Closed-form bounds for a C₂₃H₁₇ radical with four hexagons in the Hubbard model

The molecule is C₂₃H₁₇, with the SMILES [CH2]c1ccc2c(ccc3cc(C=Cc4ccccc4)ccc32)c1. Its 23 carbons, numbered in that order, have one π orbital each, and the 26 bonds are 1–2–…–19, 20–21–22, 2–23, 5–22, 6–23, 9–22, 11–20 and 14–19. The Hamiltonian is H = −t Σ hᵢⱼ + U Σ nᵢ↑nᵢ↓, where hᵢⱼ = Σσ (c†ᵢσ cⱼσ + h.c.) hops along a bond. Here t = 1 and U = 2.4, so energies are in units of t.

We bracket E₀, the lowest energy of this finite lattice model with 23 π electrons, from the bond graph and its spectrum. Working figures are rounded, while bounds come from interval arithmetic.

Bounds are rounded outwards (lower ones down, upper ones up), and working figures to the nearest. Gaps and percentages come from the printed bounds, and a percentage after “at least” is rounded down.

The graph is bipartite, with the 12 atoms 1, 3, 5, 7, 9, 11, 13, 15, 17, 19, 21 and 23 on one sublattice and 11 on the other, so by Lieb's theorem the ground state has spin 1/2. Its adjacency matrix A has one zero eigenvalue, and the others are ±x, where y = x² solves y¹¹ − 26y¹⁰ + 289y⁹ − … − 191 = 0. So x = 2.46284, 2.18021, 2.05399, 1.71229, 1.47037, 1.35853, 1.17890, 1 (twice), 0.61323 and 0.50676. Dropping the repulsion gives E₀ ≥ −2Σx ≥ −31.075.

Langer and Mattis's bound splits H − 13.8 by spin, into two copies of Tσ + 0.6Σsᵢ(nᵢσ − ½), where Tσ is one spin's hopping and sᵢ = 2nᵢ,−σ − 1 = ±1 is conserved. With s the diagonal matrix of those signs, each is at least −½tr√(A² + 0.36 − 0.6(As + sA)). Changing sign on one sublattice reverses only the last term, so by concavity it can be dropped:
E₀ ≥ 13.8 − tr√(A² + 0.36) ≈ 13.8 − 2(2.5349 + 2.2613 + 2.1398 + 1.8144 + 1.5881 + 1.4851 + 1.3228 + 2×1.1662 + 0.8579 + 0.7854) − 0.6 = −21.0442, and the certified bound is E₀ ≥ −21.045.

Counting closed walks avoids the eigenvalues. From tr A² = 52, Jensen's inequality gives E₀ ≥ 13.8 − 23√(52/23 + 0.36) ≥ −23.435. The graph has 26 bonds, 36 two-bond paths, 48 three-bond paths, seven three-armed stars and four 6-cycles, so tr A⁴ = 2×26 + 4×36 = 196 and tr A⁶ = 2×26 + 12×36 + 6×48 + 12×7 + 12×4 = 904. The Gauss rule with these moments of y = x² has nodes at the roots of 451y² − 2650y + 2148, 0.971 and 4.905, with weights 15.459 and 7.541. It can only overestimate √(y + 0.36), whose fourth derivative is negative, so E₀ ≥ −21.339, which recovers 88% of the 2.390 that Jensen lost.

For upper bounds, let the two spins fill the negative levels of −A with opposite staggered potentials ±Δ. At Δ = 0.5, with ω = √(x² + Δ²), each eigenvalue ±x contributes −x²/ω to the hopping energy and Δ/ω to the total staggered moment.

x | eigenvalues | ω | x²/ω | Δ/ω
2.46284 | 2 | 2.5131 | 2.4136 | 0.1990
2.18021 | 2 | 2.2368 | 2.1251 | 0.2235
2.05399 | 2 | 2.1140 | 1.9957 | 0.2365
1.71229 | 2 | 1.7838 | 1.6436 | 0.2803
1.47037 | 2 | 1.5531 | 1.3920 | 0.3219
1.35853 | 2 | 1.4476 | 1.2749 | 0.3454
1.17890 | 2 | 1.2805 | 1.0854 | 0.3905
1.00000 | 4 | 1.1180 | 0.8945 | 0.4472
0.61323 | 2 | 0.7912 | 0.4753 | 0.6320
0.50676 | 2 | 0.7119 | 0.3607 | 0.7023
0.00000 | 1 | 0.5000 | 0.0000 | 1.0000

The hopping energy is −29.1106, and the moment per atom is m = 0.41094. Each atom's double occupancy is (1 − mᵢ²)/4, and uneven moments only lower the total, so this spin-density wave's repulsion is at most 13.8(1 − m²) ≈ 11.4696, and E₀ ≤ −17.640. A self-consistent unrestricted determinant reaches −17.758, with |n↑ − n↓| = 0.77 (1), 0.49 (23), 0.47 (13), 0.46 (12), 0.43 (10), 0.42 (3), 0.40 (7, 8), 0.38 (4), 0.37 (20), 0.36 (21), 0.33 (15, 19), 0.32 (17), 0.31 (2, 5), 0.29 (11, 16, 18), 0.28 (6, 22), 0.27 (9) and 0.25 (14) on the atoms in brackets.

A product of singlets puts the six-electron ground state on the hexagons {2, 3, 4, 5, 6, 23}, {9, 10, 11, 20, 21, 22} and {14, 15, 16, 17, 18, 19} (at most −4.9928 each) and the two-electron one on 7–8 and 12–13 (1.2 − √5.44 = −1.1324 each), and leaves one electron on atom 1. The other six bonds average to zero, so E₀ ≤ −17.243.

With the unrestricted determinant, −21.045 ≤ E₀ ≤ −17.758, a gap of 19% of that state's binding energy from separate atoms. A matrix-product state of bond dimension 200 reaches −19.689, so at least 58% of that gap is on the upper side. The ground state is also a trial state at any other U′, with energy E₀ + (U′ − 2.4)D, where D = Σ⟨nᵢ↑nᵢ↓⟩. Langer and Mattis's bound is −28.477 at U′ = 0.5 and −14.973 at U′ = 5, so (−14.973 + 19.689)/2.6 ≤ D ≤ (−19.689 + 28.477)/1.9. The mean double occupancy D/23 therefore lies between 0.078 and 0.202.